A bulk donor with spin–orbit coupling along one axis, in a Zeeman field

In effective atomic units, H = ½p² + 0.6σ_yp_z − σ_z − 1/r, with Pauli matrices σ. Enclose E, the lowest level with L_z = m = 0 and even parity under z → −z combined with σ_z, in the 3D continuum.

Bounds, including intermediate ones, are rounded outwards (lower ones down, upper ones up), and each ε up to which W ≥ 0 is proved is rounded down. Gaps and percentages come from the printed numbers.

Without the attraction, H₀ has the lowest band ½p² − √((0.6p_z)² + 1²). At its minimum the spin lies along the field, and the energy is E₀ = −1.

Absorbing the coupling into a matrix gauge field costs at most 0.36/2, so the diamagnetic inequality gives E ≥ −0.5 − 0.18 − 1 = −1.68. Giving 0.36p² to the attraction puts its lowest level in this sector, n = 1, at −0.5/0.72. Then the band of H₀ − 0.36p² starts at −0.6²/0.56 − 0.28·1²/0.72 = −65/63. Together, E ≥ −1.7262. From above, the trial function e^(−λr) with nℓ, spin = 1s, ↑ has ⟨H⟩ = 0.5λ² − λ − 1, and λ = 1 gives E ≤ −1.5.

To prove E ≥ ε, show that H − ε has no negative eigenvalue. For a share t of the kinetic energy, write H − ε = [t(p² + λ²)/2 − 1/r] + W. The bracket is diagonal in the Sturmians, which are Coulomb functions with the common exponent λ and ⟨1/r⟩ = 1. Its entries are tλn − 1, with n = radial nodes + ℓ + 1, so only the first few are negative. If W ≥ 0, then W ≥ WP(PWP)⁻¹PW for any projector P (Aronszajn), and with P on a few Sturmians that leaves a finite matrix. For one function φ, with w = ⟨s, Wφ⟩ on each Sturmian s, the determinant changes sign, so that one negative eigenvalue is lifted, if ⟨φ, Wφ⟩ + Σw²/(tλn − 1) < 0. Sturmians left out of a table have w = 0.

Take t = 0.69, λ = 1.3 and ε = −1.607. Then the band of H₀ − 0.345p² starts at −0.6²/0.62 − 0.31·1²/0.72 ≥ −1.01121. That is at least ε + tλ²/2 = −1.02395, so W ≥ 0. For the single Sturmian φ with nℓ, spin = 1s, ↑,
  Wφ = [0.403/r + 0.762 + 0.6σ_yp_z − σ_z]φ.
The table has each operator's element between s and φ at λ = 1. By scaling, w is their sum with the weights 0.762/1.3 ≈ 0.58615, 0.6 and −1/1.3 ≈ −0.76923, plus 0.403 for s = φ.
s (nℓ, spin) | overlap | σ_yp_z | σ_z | w | tλn − 1 | w²/(tλn − 1)
1s, ↑ | 1 | 0 | 1 | 0.2199 | −0.103 | −0.4695
2s, ↑ | −√2/2 | 0 | −√2/2 | 0.1295 | 0.794 | 0.02112
2p, ↓ | 0 | −√2/2 | 0 | −0.4243 | 0.794 | 0.2267
The last column and ⟨φ, Wφ⟩ = 0.2199 add up to −0.0018 < 0. That lifts the bracket's only negative entry, so E ≥ −1.607.

A mixture φ = Σ c·s does better, at t = 0.64, λ = 1.3 and ε = −1.547. Then the band of H₀ − 0.32p² starts at −1. That covers ε + tλ²/2 = −1.0062. With ⟨X⟩ for ⟨s, Xφ⟩ at λ = 1.3,
  w = ⟨s, Wφ⟩ = 0.468·n·c + 0.702⟨1⟩ + 0.6⟨σ_yp_z⟩ − ⟨σ_z⟩.
s (nℓ, spin) | c | ⟨1⟩ | ⟨σ_yp_z⟩ | ⟨σ_z⟩ | w | tλn − 1 | w²/(tλn − 1)
1s, ↑ | 20 | 17.02 | −1.414 | 17.02 | 3.440 | −0.168 | −70.44
2s, ↑ | −3 | −15.494 | 0 | −15.494 | 1.809 | 0.664 | 4.928
2p, ↓ | 2 | 3.0769 | −14.142 | −3.0769 | −1.376 | 0.664 | 2.851
3s, ↑ | 0 | 2.8263 | 0.81650 | 2.8263 | −0.3523 | 1.496 | 0.083
3p, ↓ | 0 | −1.5385 | 3.0000 | 1.5385 | −0.8185 | 1.496 | 0.45
3d, ↑ | 0 | 0 | 2.309 | 0 | 1.385 | 1.496 | 1.282
Here Σ cw = 60.62 and the last column sums to −60.85. Their total is negative, so E ≥ −1.547.

Now P takes all Sturmians with n ≤ N. The upper bound is Rayleigh–Ritz's in the same shells, with its own λ, and both are checked in interval arithmetic.
N | functions | λ | t | lower | upper | gap/binding | seconds, given λ
1 | 1 | 1.3 | 0.69 | −1.607 | −1.500 | 0.20 | 0.009
2 | 3 | 1.3 | 0.64 | −1.5463 | −1.5417 | 0.0084 | 0.01
3 | 6 | 1.3 | 0.64 | −1.54511 | −1.54470 | 7.5e-4 | 0.009
5 | 15 | 1.3 | 0.64 | −1.54488670 | −1.54488534 | 2.5e-6 | 0.009
7 | 28 | 1.5 | 0.48 | −1.5448859459 | −1.5448859423 | 6.6e-9 | 0.01
The binding energy obeys 0.5448859423 ≤ E₀ − E ≤ 0.5448859459, and relative gaps use its lower end. The earlier lower bounds fall short of the best upper one by 25% (diamagnetic inequality), 33% (shared kinetic energy), 11% (one-function projection) and 0.39% (mixture).

Perturbation theory from −1/2 adds −1 at first order, and −0.18 (ℓ = 1) at second order. Its total, −1.680, is below the best lower bound by 25% of the binding energy.

At N = 3 and λ = 1.3, a small t leaves more Sturmians with tλn < 1, and a large t makes W ≥ 0 fail sooner:
t | 1/(tλ) | W ≥ 0 is proved up to ε = | lower
0.06 | 12.8 | −1.0507 | none found
0.2 | 3.85 | −1.1690 | none found
0.4 | 1.92 | −1.3380 | −1.54585
0.64 | 1.20 | −1.5408 | −1.54511
0.81 | 0.950 | −1.8958 | −1.896

The best Ritz function's moments (uncertified), with the first trial's in brackets, are ⟨1/r⟩ ≈ 1.06 (1.00), ⟨r⟩ ≈ 1.40 (1.50), ⟨σ_yp_z⟩ ≈ −0.165 (0) and ⟨σ_z⟩ ≈ 0.965 (1.00). The weights of ℓ = 0, 1 and 2 are 0.9795, 0.0174 and 0.0031.

Other levels, bounded the same way:
sector | level | lower | upper | level − E ≥ | ≤
m = 0, odd parity | 1 | −1.16364 | −1.16362 | 0.38124 | 0.38127
m = 1, even parity | 1 | −1.13481 | −1.13480 | 0.41007 | 0.41009
m = 1, odd parity | 1 | −1.06648 | −1.06646 | 0.47840 | 0.47843

Varying a factor on the coupling, which leaves E₀ the same:
factor | binding at least | at most
0.3 | 0.50367 | 0.50372
0.7 | 0.52090 | 0.52091
1 | 0.54488 | 0.54489
1.4 | 0.59717 | 0.59718